Exactly solvable pieces for the spin-1 Heisenberg model on the kisrhombille lattice, J = (1/4, 1, 3/4)

Spins 1 sit on the infinite kisrhombille lattice (the dual of the tiling 4.6.12). Its 2D cell has six sites (A, B1, B2, C1 to C3), and B1(−1,0) is B1 shifted by (−1,0) cells. Each cell's 18 bonds form three symmetry classes:
class 1, J₁ = 1/4: A–B1, A–B1(−1,0), A–B1(−1,1), A–B2, A–B2(0,1), A–B2(−1,1) (making a connected net)
class 2, J₂ = 1: B1–C1, B1–C2, B1–C3(1,0), B2–C1, B2–C2(0,−1), B2–C3 (making a connected net)
class 3, J₃ = 3/4: A–C1, A–C1(−1,1), A–C2, A–C2(−1,0), A–C3, A–C3(0,1) (making a connected net)
H = Σ J Sᵢ·Sⱼ counts each bond once, with ħ = 1. Bound the ground-state energy per site, e.

Decimal bounds are rounded outwards (lower ones down, upper ones up). Gaps and percentages come from the printed numbers.

Let cₖ be the mean of ⟨S·S⟩ over class k. The classes have 1, 1 and 1 bonds per site, so e = (1/4)c₁ + c₂ + (3/4)c₃. An operator inequality on a small piece, averaged over its symmetry copies, constrains c₁, c₂ and c₃ in any state. Minimizing e under such constraints gives a lower bound. A piece's sites are numbered as listed, and a sum of spins shares its letter with its quantum number.

Single bonds allow −2 ≤ c₁, c₂, c₃ ≤ 1, so e ≥ −4, with the optimum c = (−2, −2, −2).

Stars.
(a) On the four-arm star {C1, A, B1, B2, A(1,−1)}, K = S₂+S₃+S₄+S₅ and T = S₁+K give S₁·K = (1/2)T(T+1) − (1/2)K(K+1) − 1, with minimum −5 at (K, T) = (4, 3) (next −4 at (3, 2), then −3 at (2, 1)). Its bonds 1–3, 1–4 (class 2) and 1–2, 1–5 (class 3) give 2c₂ + 2c₃ ≥ −5, which the last optimum's −8 violates.
(b) The four-arm star {B1, A, C1, C2, C3(1,0)} has the levels of (a). Its bonds 1–2 (class 1) and 1–3, 1–4, 1–5 (class 2) give c₁ + 3c₂ ≥ −5, which the last optimum's −8 violates.
(c) On the six-arm star {A, C1, C2, C3, C2(−1,0), C3(0,1), C1(−1,1)}, K = S₂+…+S₇ and T = S₁+K give S₁·K = (1/2)T(T+1) − (1/2)K(K+1) − 1, with minimum −7 at (K, T) = (6, 5) (next −6 at (5, 4), then −5 at (4, 3)). Its six bonds of class 3 give 6c₃ ≥ −7, which the last optimum's −12 violates.
By (a), (b) and (c), e = (1/8)(2c₂ + 2c₃) + (1/4)(c₁ + 3c₂) + (1/12)(6c₃) ≥ −5/8 − 5/4 − 7/12 = −59/24, now at c = (−1, −4/3, −7/6).

Simplices.
(d) On the triangle {A, B2, C1}, T = S₁+S₂+S₃ gives S₁·S₂ + S₁·S₃ + S₂·S₃ = (1/2)T(T+1) − 3, with minimum −3 at T = 0 (next −2 at 1, then 0 at 2). Its bonds 1–2 (class 1), 2–3 (class 2) and 1–3 (class 3) give c₁ + c₂ + c₃ ≥ −3, which the last optimum's −7/2 violates.
The new optimum also rests on a piece of an earlier kind.
(e) On the three-arm star {B1, C1, C2, C3(1,0)}, K = S₂+S₃+S₄ and T = S₁+K give S₁·K = (1/2)T(T+1) − (1/2)K(K+1) − 1, with minimum −4 at (K, T) = (3, 2) (next −3 at (2, 1), then −2 at (1, 0)). Its three bonds of class 2 give 3c₂ ≥ −4, which the last optimum's −4 just meets.
By (e), (a) and (d), e = (1/12)(3c₂) + (1/4)(2c₂ + 2c₃) + (1/4)(c₁ + c₂ + c₃) ≥ −1/3 − 5/4 − 3/4 = −7/3, now at c = (−1/2, −4/3, −7/6).

Complete multipartite pieces gain nothing, as c = (−1/2, −4/3, −7/6) still satisfies all 6 inequalities kept for these pieces, which aren't listed here.

Pieces with weighted inner bonds.
(f) On the bow tie {C1, A, B2, B1, A(1,−1)}, K = S₂+S₃, L = S₄+S₅, M = K+L and T = S₁+M give 2S₁·M + S₄·S₅ + S₂·S₃ = T(T+1) − M(M+1) + (1/2)L(L+1) + (1/2)K(K+1) − 6, with minimum −8 at (K, L, M, T) = (1, 1, 2, 1), (1, 2, 3, 2) and (2, 2, 4, 3) (next −7 at (0, 1, 1, 0) and (0, 2, 2, 1)), up to swapping like groups of sites. Its bonds 2–3, 4–5 (class 1), 1–3, 1–4 (class 2) and 1–2, 1–5 (class 3), counted with their weights, give 2c₁ + 4c₂ + 4c₃ ≥ −8, which the last optimum's −11 violates.
By (e), (c) and (f), e = (1/6)(3c₂) + (1/24)(6c₃) + (1/8)(2c₁ + 4c₂ + 4c₃) ≥ −2/3 − 7/24 − 1 = −47/24, now at c = (1, −4/3, −7/6).

Trial states give upper bounds.
Put C1, C2 and C3 down and A, B1 and B2 up in every cell. Then 0 of 6, 6 of 6 and 6 of 6 bonds are antiparallel, so c = (1, −1, −1) and e ≤ −3/2 = −1.5.
On each antiparallel bond, with i up and j down, now apply exp(−2iθ SˣᵢSʸⱼ), and write s = sin θ, u = cos θ. These gates commute, and a partner of spin S shortens a site's mean spin by u^(2S). Summing 2S over a site's partners gives m = 12 (A), 6 (B1, B2) and 8 (C1, C2, C3). With g = uᵐ⁻¹, a gated bond's ⟨S·S⟩ is multiplied by gᵢgⱼ + s(gᵢ + gⱼ), and any other's by u^(2S) for each partner that its ends don't share:
  c₁ = u¹⁰
  c₂ = −u¹² − su⁵ − su⁷
  c₃ = −u¹⁸ − su⁷ − su¹¹
At s = 0.14, c ≈ (0.90577, −1.15188, −1.09300) and e ≤ −1.7451.

Each row keeps the pieces above it, except in the last column. Gaps run from the exact fractions above to the −1.7451 of the gated state, relative to its magnitude.
pieces added | inequalities kept for these pieces (the strongest for each left side) | e ≥ | gap | e ≥ from these and single bonds
single bonds | 6 | −4.0000 | 129% | −4.0000
stars | 16 | −2.4584 | 41% | −2.4584
simplices | 1 | −2.3334 | 34% | −3.2500
complete multipartite pieces | 6 | −2.3334 | 34% | −3.0000
pieces with weighted inner bonds | 82 | −1.9584 | 12% | −2.0000
The last column also rests on:
  2c₂ + 2c₃ ≥ −6, from equal weights on the square {A, B1, C1, C2} (opposite corners first)
  2c₁ + 2c₂ ≥ −6, from equal weights on the square {A, C1, B1, B2} (opposite corners first)
  c₁ + 4c₂ + 2c₃ ≥ −7, from weights 2 (1–2, 1–3, 1–4) and 1 (3–4) on the tailed triangle {C1, B1, A, B2}
  for simplices, e = (3/4)c₂ + (1/2)c₃ + (1/4)(c₁ + c₂ + c₃) ≥ −3/2 − 1 − 3/4 = −13/4
  for complete multipartite pieces, e = (3/8)(2c₂ + 2c₃) + (1/8)(2c₁ + 2c₂) ≥ −9/4 − 3/4 = −3
  for pieces with weighted inner bonds, e = (1/8)(−c₁) + (1/8)(c₁ + 4c₂ + 2c₃) + (1/8)(2c₁ + 4c₂ + 4c₃) ≥ −1/8 − 7/8 − 1 = −2
Of the inequalities kept in all rows together, 96 aren't printed above, as no bound in the table needs them.

So −1.9584 ≤ e ≤ −1.7451. The gated state leaves slack 0.5444 in (e), 0.4420 in (c) and 0.8320 in (f). Multiplied by 1/6, 1/24 and 1/8, that is 43%, 9% and 49% of the gap of 0.2133 (101% in all, owing to rounding). With e ≤ −1.7451, single bonds and the lettered inequalities force c₁ ≥ −0.706; −1.334 ≤ c₂ ≤ −0.906; −1.167 ≤ c₃ ≤ −0.313.

Varying J₃ alone also uses:
  2c₁ + 6c₂ + 2c₃ ≥ −9, from weights 2 (1–2, 1–3, 1–4, 1–5) and 1 (3–4, 3–5) on the 5-site piece {B1, C3(1,0), A, C1, C2}
  3c₁ + 9c₂ + 2c₃ ≥ −13, from weights 3 (1–2, 1–3, 1–4, 1–5) and 1 (3–4, 3–5) on the 5-site piece {B1, C3(1,0), A, C1, C2}
The bound is then a broken line:
J₃ | optimal c | e ≥
0 to 1/6 | (−1, −4/3, 1) | −19/12 + J₃
1/6 to 1/4 | (0, −4/3, −1/2) | −4/3 − (1/2)J₃
1/4 to 1/2 | (1/3, −4/3, −5/6) | −5/4 − (5/6)J₃
1/2 to 2 | (1, −4/3, −7/6) | −13/12 − (7/6)J₃